Hydrogen in a 120° wedge of a ball: hypervirial bounds

In atomic units, H = −½∇² − 1/r acts in the 3D continuum region r < 8, 0 < φ < 2π/3, with ψ = 0 at r = 8 and ψ = 0 on the flat part of the boundary. The wave function is regular at r = 0. Use moments of the density to locate E, the second level with the angular factor (sin θ)^(3/2) sin(3φ/2), and its force on the wall at r = R = 8, meaning −∂E/∂R at fixed potential. Levels are counted within that sector.

Bounds, including intermediate ones, are rounded outwards (lower ones down, upper ones up). Gaps come from the printed numbers.

With r = 8x and e = 128E, u = r × (radial function) obeys −u″ + Qu = eu, where Q = (15/4)/x² − 16/x. Let ∫u² dx = 1 and w = u′(1)². For g(0) = 0, the commutator with g∂ + ∂g gives ⟨Dg⟩ = g(1)w, where Dg = ½g‴ + 2(e − Q)g′ − Q′g. So
  g = x: w = 2e + 16⟨1/x⟩
  g = x²: w = 4e⟨x⟩ − (15/2)⟨1/x⟩ + 48
  g = x³: w = 6e⟨x²⟩ − 12 + 80⟨x⟩
  g = x⁴: w = 8e⟨x³⟩ − (21/2)⟨x⟩ + 112⟨x²⟩
  g = x⁵: w = 10e⟨x⁴⟩ + 144⟨x³⟩
  g = x⁶: w = 12e⟨x⁵⟩ + (45/2)⟨x³⟩ + 176⟨x⁴⟩
  g = x⁷: w = 14e⟨x⁶⟩ + 60⟨x⁴⟩ + 208⟨x⁵⟩
  g = x⁸: w = 16e⟨x⁷⟩ + (231/2)⟨x⁵⟩ + 240⟨x⁶⟩
If Dg > 0 inside and g(1) ≤ 0, the two sides have opposite signs, so no level has that e. Dg is linear in e, so checking two energies excludes all between. The windows below are placed knowing the levels, from local-energy bounds.

g = x + 2x² − 83x³ + 175x⁴ + 427x⁵ − 1849x⁶ + 2417x⁷ − 1395x⁸ + 305x⁹ has g(1) = 0 and
  x·Dg = e(2x + 8x² − 498x³ + 1400x⁴ + 4270x⁵ − 22188x⁶ + 33838x⁷ − 22320x⁸ + 5490x⁹) + 1 + 1092x − (16955/2)x² + 19600x³ + (39771/2)x⁴ − 180404x⁵ + (683227/2)x⁶ − 276240x⁷ + 82960x⁸.
At e = 6 that is 1 + 1104x − (16859/2)x² + 16612x³ + (56571/2)x⁴ − 154784x⁵ + (416971/2)x⁶ − 73212x⁷ − 50960x⁸ + 32940x⁹, which stays above 0.41 on 0 < x < 1, coming closest near x = 0.60.
At e = 14 that is 1 + 1120x − (16731/2)x² + 12628x³ + (78971/2)x⁴ − 120624x⁵ + (61963/2)x⁶ + 197492x⁷ − 229520x⁸ + 76860x⁹, which stays above 0.78 on 0 < x < 1, coming closest near x = 0.75.
This excludes 6 ≤ e ≤ 14.

g = x − 19x² + 211x³ − 1243x⁴ + 3835x⁵ − 6511x⁶ + 6158x⁷ − 3050x⁸ + 618x⁹ has g(1) = 0 and
  x·Dg = e(2x − 76x² + 1266x³ − 9944x⁴ + 38350x⁵ − 78132x⁶ + 86212x⁷ − 48800x⁸ + 11124x⁹) + 317/2 − 3444x + (59863/2)x² − 139216x³ + (811485/2)x⁴ − 776456x⁵ + 928589x⁶ − 613344x⁷ + 168096x⁸.
At e = 16 that is 317/2 − 3412x + (57431/2)x² − 118960x³ + (493277/2)x⁴ − 162856x⁵ − 321523x⁶ + 766048x⁷ − 612704x⁸ + 177984x⁹, which stays above 0.24 on 0 < x < 1, coming closest near x = 0.60.
At e = 27 that is 317/2 − 3390x + (55759/2)x² − 105034x³ + (274509/2)x⁴ + 258994x⁵ − 1180975x⁶ + 1714380x⁷ − 1149504x⁸ + 300348x⁹, which stays above 0.23 on 0 < x < 1, coming closest near x = 0.32.
This excludes 16 ≤ e ≤ 27.

Local-energy bounds show that the second level is the only one between e = 27 and 65, with the next Δ ≈ 59.6 higher. For each degree of g, linear programs extend chains of excluded windows inwards from those two values until the steps become small, each aimed part of the way to the known level and checked exactly. On what is left, any g with g(1) = 1 puts w between the extremes of Dg.
degree | new windows | e ≥ | e ≤ | gap/Δ | w ≥ | w ≤ | seconds
4 | 0 | 27 | 65 | 0.64 | – | – | 0.05
6 | 0 | 27 | 65 | 0.64 | – | – | 0.06
8 | 0 | 27 | 65 | 0.64 | – | – | 0.09
10 | 3 | 30 | 65 | 0.59 | – | – | 0.2
12 | 15 | 33.1 | 36.5 | 0.057 | 103.6 | 110.4 | 0.5
14 | 18 | 34.76 | 34.92 | 0.0027 | 106.86 | 107.18 | 0.9
16 | 15 | 34.8123 | 34.8191 | 1.1e-4 | 106.973 | 106.988 | 1
The best of these give 0.271971 ≤ E ≤ 0.272025, and the force w/(2R³) = w/1024 lies between 0.104465 and 0.104481.

The eigenfunction has e ≈ 34.8, ⟨1/x⟩ ≈ 2.334, ⟨x⟩ ≈ 0.5492 and ⟨x²⟩ ≈ 0.3592 (uncertified), so the first relation reads w ≈ 69.6 + 37.3 ≈ 107.